Ground state of 14 particles with the Coulomb repulsion 1/r on a cone

14 identical classical particles lie on the cone z = ρ, ρ ≤ 1 (ρ is the distance from the z axis). Each of the 91 pairs adds v = 1/r, with r the straight-line distance. Enclose the lowest energy E₀ over all configurations.

Bounds, including the cost of any other n, are rounded outwards (lower ones down, upper ones up). Gaps come from the printed bounds.

The tangent in r² at r = 1.47 gives v ≥ 1.0204 − 0.15741r² (rounded outwards). All points lie in a ball of squared radius 1, so Σ_pairs r² ≤ 196, and E₀ ≥ 62.0. A regular 14-gon at ρ = 1 has the distances 0.445, 0.868, 1.247, 1.564, 1.802, 1.95, 2. Unrounded, they give v = 2.2470, 1.1524, 0.80194, 0.63952, 0.55496, 0.51286, 0.50000, so E₀ ≤ 86.23.

The best of 600 numerical descents (point group Cs), with its particles grouped by place on the meridian, and with distances and energies from the unrounded positions:
particles | ρ | z | azimuths φ (°) | nearest r | Σv within
1 | 0 | 0 | – | 0.616 | 0
2 | 0.435 | 0.435 | 90 270 | 0.616 | 1.1482
11 | 1 | 1 | 0 32 65 98 132 164 196 228 262 295 328 | 0.55 to 0.57 | 48.5864
Pairs between rows add 3.2477 (1 with 2), 7.7782 (1 with 3), 19.2789 (2 with 3). The total, verified and rounded up, gives E₀ ≤ 80.0394.

Let K(x, x′) = Σ_m K_m(s, s′) cos m(φ − φ′), s being the place on the meridian. If each K_m is a positive semidefinite form in a few functions of s, then Σ_ij K, with i = j included, is a sum of squares. Subtracting it and sharing the one-body terms among the pairs gives E₀ ≥ 91 min [v − 2K(x, x′) + W(x) + W(x′)] with W = −K(x, x)/13. With functions adapted to the trial configuration above, a semidefinite program picks K at sampled positions, and the minimum is then bounded rigorously on small cells that cover all positions. Its dual, the relaxed optimum, is a pair distribution that no configuration need have. The table gives its (uncertified) particle count and mean z in zones cut midway between the rows above. Gaps are relative to 14a|v′(a)| = 25.0, with a = 0.560 the median nearest distance.
functions for m = 0, 1, … | relaxed optimum | lower bound | gap | seconds
3 2 1 | 1.01 at ≈0, 0.01 at 0.52, 12.98 at 1 | 69.4 | 43% | 5.6
4 3 2 1 1 | 1.23 at ≈0, 0.25 at 0.51, 12.52 at 1 | 76.59 | 14% | 5.0
6 4 3 3 2 1 1 1 | 1 at ≈0, 1.61 at 0.42, 11.39 at 1 | 79.744 | 1.2% | 7.4
8 6 5 4 4 3 3 2 1 1 1 1 | 1 at ≈0, 2 at 0.44, 11 at 1 | 80.0279 | 0.046% | 6.1
10 8 8 7 6 5 5 4 4 3 3 2 2 1 1 1 | 1 at ≈0, 2 at 0.44, 11 at 1 | 80.0292 | 0.041% | 7.5

A harmonic costs nothing on a thin ring where its own sum vanishes. On the trial's largest row, the unrounded angles give Σ_ij cos m(φ − φ′) = 2×10⁻⁷, 0.02, 8×10⁻⁷, 0.0006, 4×10⁻⁵, 2×10⁻⁵, 0.004, 4×10⁻⁶, 0.48, 3×10⁻⁵, 119.53, 3×10⁻⁵, 1.03, 3×10⁻⁵ for m = 1 to 14. Of the best kernel's gap of 0.0102 (with shares from unrounded values), 33% is the trial's Σ_ij K, led by m = 2 (17%) and m = 9 (14%). Passing from sampled positions to whole cells loses 47%, and the rest is pairs above the minimum.

The number n of particles with z < 0.71875 is 3 in the trial and 3 in the best kernel's relaxed optimum. Once n is fixed, pairs with two, one or no particles there can have separate minima. For n = 3 a new kernel gives 3 × 0.8233959 + 33 × 0.8928129 + 55 × 0.8745043 ≥ 80.0307. One more kernel is made for n = 0 to 2 together and one for n = 4 to 14 together (34 s in all), and each n takes the best bound from any kernel, the earlier ones included:
n | E, at least
0 | 81.1052
1 | 81.0027
2 | 80.3467
3 | 80.0307
4 | 80.6436
5 | 81.5841
6 to 14 | 82.5561
Every ground state thus has n = 3, and any other n costs at least 0.3 more. In all, 80.0307 ≤ E₀ ≤ 80.0394, a gap of 0.035% against the tangent's 72%.